Lehmann's bounds on four ¹A₁ levels of C₃¹⁶⁺ (isosceles triangle with apex angle 90°, R = 1 bohr)

Two electrons move in the continuum around fixed nuclei: C(1) and C(3) are each a distance R from C(2), at an angle of 90°, where R = 1. In atomic units Ĥ = h₁ + h₂ + 1/r₁₂, with h = −∇²/2 − 6/r_C(1) − 6/r_C(2) − 6/r_C(3). Energies omit the nuclear repulsion, 2·36/1 + 36/1.4142 ≈ 97.456. The point group is C2v, with C(1) at (0, 0.71, −0.24), C(2) at (0, 0, 0.47) and C(3) at (0, −0.71, −0.24). In the sector ¹A₁ (totally symmetric), the levels are E₀ ≤ E₁ ≤ …, with each multiplet counted once. Enclose the lowest few together.

Energy bounds are rounded outwards (lower ones and ρ down, upper ones up), and certified gaps are rounded up. Heights above E₀ and their percentages come from the printed bounds.

The states of h below −7.05 are counted by the eigenvalues above 1 of its Birman–Schwinger kernel. Expanding that in 1950 Sturmians, with a bound on the rest, shows that eigenvalue number 31 is at most 0.994, so there are only 30: 13×a₁ + 8×b₂ + 6×b₁ + 3×a₂. Gaussian orbitals |i⟩ approximate those, and 3×b₂ + 4×a₁ + a₂ + 2×b₁ more allow for correlation. Bounds on their residuals prove h ≥ Σ eᵢ|i⟩⟨i| − 7.05(1 − P), where P projects on all 40. These are the main ones used below, with their radius about the centre of charge, their mean inverse distance from each kind of centre (which shows where they sit) and their e:

orbital | √⟨r²⟩ | ⟨1/r_C(1)⟩ | ⟨1/r_C(2)⟩ | e
1a₁ | 0.544 | 1.17 | 5.53 | −30.375
1b₂ | 0.776 | 3.36 | 1.03 | −28.364
2a₁ | 0.761 | 3.17 | 1.52 | −28.290
3a₁ | 0.610 | 1.51 | 1.79 | −17.476
4a₁ | 0.90 | 1.23 | 1.45 | −14.527

Without repulsion a configuration has its bare energy, the sum of its e. A state with an electron outside P is only known to lie above −30.375 − 7.05 = −37.425, a ceiling on every bound from these orbitals. Bazley's projection restores part of the repulsion: by Cauchy–Schwarz, 1/r₁₂ is at least the operator that is (Q r₁₂ Q)⁻¹ on a set Q of configurations and 0 elsewhere, so that replacement lowers every level.

Alone in Q, a configuration is lifted by 1/⟨r₁₂⟩, which is less than its true ⟨1/r₁₂⟩, while the others stay at their bare energies. The lowest few are:

sector | configuration | bare | ⟨r₁₂⟩ | bare + 1/⟨r₁₂⟩ | ⟨1/r₁₂⟩
¹A₁ | (1a₁)² | −30.375 − 30.375 = −60.750 | 0.4551 | −58.55 | 3.31
¹A₁ | 1a₁ 2a₁ | −30.375 − 28.290 = −58.665 | 0.8938 | −57.55 | 1.65
¹A₁ | (1b₂)² | −28.364 − 28.364 = −56.728 | 0.8884 | −55.60 | 2.24
¹A₁ | (2a₁)² | −28.290 − 28.290 = −56.580 | 0.9071 | −55.48 | 2.07
¹A₁ | 1a₁ 3a₁ | −30.375 − 17.476 = −47.851 | 0.7665 | −46.55 | 1.80
¹A₁ | 2a₁ 3a₁ | −28.290 − 17.476 = −45.766 | 0.8755 | −44.62 | 1.55
¹A₁ | 1a₁ 4a₁ | −30.375 − 14.527 = −44.902 | 0.9914 | −43.89 | 1.37

That projection supplies a ρ ≤ Eₙ. Take the lowest n Ritz functions ψ of K correlated Gaussians, with upper bounds λ and residuals r = (Ĥ − λ)ψ. If their matrix of (Ĥ − x)(Ĥ − ρ) has k negative eigenvalues, then at least k levels lie between x and ρ, so Eₙ₋ₖ > x. That is Lehmann's bound. Even with half its kinetic energy, h is certified to stay above −60. So with T the electrons' kinetic energy and any s > 0, Ĥ + c ≥ (T + s)/2 for c = 120 + s/2. Dividing the product by Ĥ + c gives a weighted bound, in which (ρ + c)μ takes the place of ‖r‖² when x is near λ, for a certified μ ≥ 2⟨r|(T + s)⁻¹|r⟩. For comparison, "one by one" estimates the gap from applying that to single functions from the top down, each taking as its ρ the better of the result for the level above and Bazley's bound on it.

¹A₁ has 17·18/2 (a₁⊗a₁) + 11·12/2 (b₂⊗b₂) + 8·9/2 (b₁⊗b₁) + 4·5/2 (a₂⊗a₂) = 265 configurations. With Q made from the lowest orbitals:

orbitals | size of Q | E₀ ≥ | E₁ ≥ | E₂ ≥ | E₃ ≥ | E₄ ≥
1 | 1 | −58.665 | −58.553 | −56.728 | −56.580 | −47.851
2 | 2 | −58.665 | −58.547 | −56.580 | −55.594 | −47.851
3 | 4 | −58.553 | −57.081 | −55.898 | −54.020 | −47.851
4 | 7 | −58.542 | −57.028 | −55.887 | −53.971 | −46.480
6 | 10 | −58.531 | −57.024 | −55.886 | −53.938 | −46.474
9 | 20 | −58.501 | −56.965 | −55.880 | −53.921 | −46.434
13 | 35 | −58.495 | −56.944 | −55.872 | −53.865 | −46.424
30 | 154 | −58.476 | −56.909 | −55.867 | −53.816 | −46.361
35 | 203 | −58.458 | −56.888 | −55.864 | −53.732 | −46.308
40 | 265 | −58.400 | −56.758 | −55.852 | −53.590 | −46.287

Take n = 4, ρ = −46.29, s = 20 and c = 130. In brackets is each Ritz value's gap to its weighted lower bound, with both rounded outwards:

K | λ₀ | λ₁ | λ₂ | λ₃ | seconds
8 | −57.098 (43.466) | −55.464 (15.908) | −54.758 (13.783) | −49.810 (17.957) | 0.1
16 | −57.897 (3.469) | −56.044 (4.985) | −55.360 (4.680) | −52.735 (6.916) | 0.3
32 | −58.071 (0.812) | −56.241 (0.798) | −55.629 (0.629) | −53.019 (1.346) | 0.7
64 | −58.115 (0.105) | −56.274 (0.110) | −55.659 (0.113) | −53.066 (0.178) | 2.5
128 | −58.1213 (0.0098) | −56.279 (0.011) | −55.664 (0.011) | −53.072 (0.022) | 10
256 | −58.12188 (0.00096) | −56.2796 (0.0013) | −55.6645 (0.0015) | −53.0731 (0.0024) | 38

At K = 256, the certified gaps compare with the estimates from the matrix's diagonal alone:

level | ‖r‖²/(ρ − λ) | unweighted gap | μ(ρ + c)/(ρ − λ) | weighted gap | one by one
E₀ | 17.5/11.83188 ≈ 1.5 | 1.5 | 0.000135·83.71/11.83188 ≈ 0.00096 | 0.00096 | 0.0055
E₁ | 18.6/9.9896 ≈ 1.9 | 1.9 | 0.000146·83.71/9.9896 ≈ 0.0012 | 0.0013 | 0.018
E₂ | 19.7/9.3745 ≈ 2.1 | 2.2 | 0.000150·83.71/9.3745 ≈ 0.0013 | 0.0015 | 0.0045
E₃ | 19.2/6.7831 ≈ 2.8 | 2.9 | 0.000187·83.71/6.7831 ≈ 0.0023 | 0.0024 | 0.0023

level | leading configurations (uncertified) | best enclosure | height above E₀
E₀ | (1a₁)² 59%, 1a₁ 2a₁ 39% | [−58.12284, −58.12188] | —
E₁ | 1a₁ 2a₁ 48%, (1a₁)² 33% | [−56.2809, −56.2796] | [1.84098, 1.84324] (±0.061%)
E₂ | (2a₁)² 45%, (1b₂)² 38% | [−55.6660, −55.6645] | [2.45588, 2.45834] (±0.050%)
E₃ | (1b₂)² 49%, (2a₁)² 47% | [−53.0755, −53.0731] | [5.04638, 5.04974] (±0.033%)